Relaxation rate of a birth–death process with cooperatively repressed production

A count n = 0, 1, 2, … rises by one at rate b(n) = 50/(n² + 25) (cooperatively repressed production) and falls by one at rate d(n) = 0.25n + 0.5n/(n + 3) (decay + Michaelis–Menten removal). Bound the generator's gap Δ, with no cut-off on n.

Bounds are rounded outwards (lower ones down, upper ones up), and the constant B in Hardy's inequality is rounded up. Percentages come from the printed bounds.

For any observable f, the differences f(n+1) − f(n) decay under a tridiagonal matrix whose row n is −d(n), a(n) = b(n) + d(n+1), −b(n+1). Constants drop out, so its lowest level is Δ. A positive trial vector with successive ratios v(n) gives Chen's Barta-type bound Δ ≥ inf κ(n), κ = a(n) − d(n)/v(n−1) − b(n+1)v(n).
With v = 1, κ = (n⁶ + 9n⁵ + 83n⁴ + 843n³ + 4918n² + 11650n + 14100)/[4(n + 4)(n + 3)(n² + 2n + 26)(n² + 25)], and runs 47/104, 0.524, 0.554, 0.537, 0.496, 0.451, …. Its infimum is the limit n → ∞, so Δ ≥ 1/4.
With v = 21/20, κ = (n⁷ + 32n⁶ + 278n⁵ + 2082n⁴ + 18353n³ + 102358n² + 220900n + 233100)/[84(n + 4)(n + 3)(n² + 2n + 26)(n² + 25)], and runs 37/104, 0.456, 0.513, 0.523, 0.508, 0.485, …. Its least value is at n = 0, so Δ ≥ 37/104.

From π(n+1)/π(n) = b(n)/d(n+1), the equilibrium π runs 0.0086, 0.0458, 0.1257, 0.2168, 0.2480, 0.1935, 0.1056, 0.0412, 0.0118, 0.0025, …, with median 4. Hardy's inequality gives Δ ≥ 1/(4B), where B is the largest product of a tail's probability and the resistance Σ1/(πb) between it and the median. From the unrounded π, the largest on each side are 0.180 × 7.75 for n ≤ 2 and 0.162 × 8.47 for n ≥ 6. So Δ ≥ 1/(4 × 1.4) ≥ 0.178.

To force κ ≥ x, take p(n) = b(n+1)v(n) from the pivots p(n) = a(n) − x − b(n)d(n)/p(n−1). Long values of b, d and a are shown to five digits, but used unrounded:
n | b | d | a | p at x = 0.49, rounded down | at 0.5, up
0 | 2 | 0 | 2.375 | 1.885 | 1.875
1 | 25/13 | 0.375 | 341/130 | 1.75 | 1.739
2 | 50/29 | 0.7 | 79/29 | 1.544 | 1.531
3 | 25/17 | 1 | 328/119 | 1.313 | 1.296
4 | 50/41 | 9/7 | 1825/656 | 1.097 | 1.073
5 | 1 | 1.5625 | 17/6 | 0.9189 | 0.8772
6 | 50/61 | 11/6 | 1781/610 | 0.7943 | 0.7066
7 | 25/37 | 2.1 | 1237/407 | 0.7629 | 0.5313
8 | 50/89 | 26/11 | 2269/712 | – | 0.1875
9 | 25/53 | 2.625 | 3.3563 | – | −3.747
As p(7) ≥ (4/3)b(8), continue with v = 4/3. Then κ(8 + j) − 0.49 ≥ (75j⁷ + 4737j⁶ + 130659j⁵ + 2023639j⁴ + 18908040j³ + 106559278j² + 334769416j + 441040656)/[1200(j + 12)(j + 11)(j² + 18j + 106)(j² + 16j + 89)] ≥ 0, so Δ ≥ 0.49. The pivot −3.747 shows that a finite block has a level at or below 0.5, so Δ ≤ 0.5.

The same two tests, with x optimized:
pivots kept | tail v | Δ ≥ | Δ ≤ | width over the best upper bound | seconds
2 | 21/20 | 0.436 | 1.65 | 244% | 0.4
4 | 11/10 | 0.475 | 0.922 | 90% | 0.3
6 | 11/10 | 0.4943 | 0.610 | 23% | 0.3
7 | 11/10 | 0.49592 | 0.544 | 9.7% | 0.3
9 | 11/10 | 0.496778 | 0.5008 | 0.81% | 0.3
11 | 11/10 | 0.496867 | 0.49698 | 0.023% | 0.3
13 | 11/10 | 0.496870 | 0.496872 | <0.001% | 0.3

So 0.496870 ≤ Δ ≤ 0.496872, a width of under 0.001% of the upper bound. Hardy reaches 36% of that bound, and v = 21/20 reaches 72%. The test function n has ⟨b⟩/Var n ≈ 1.259/2.523, about 1.00 times that bound (uncertified).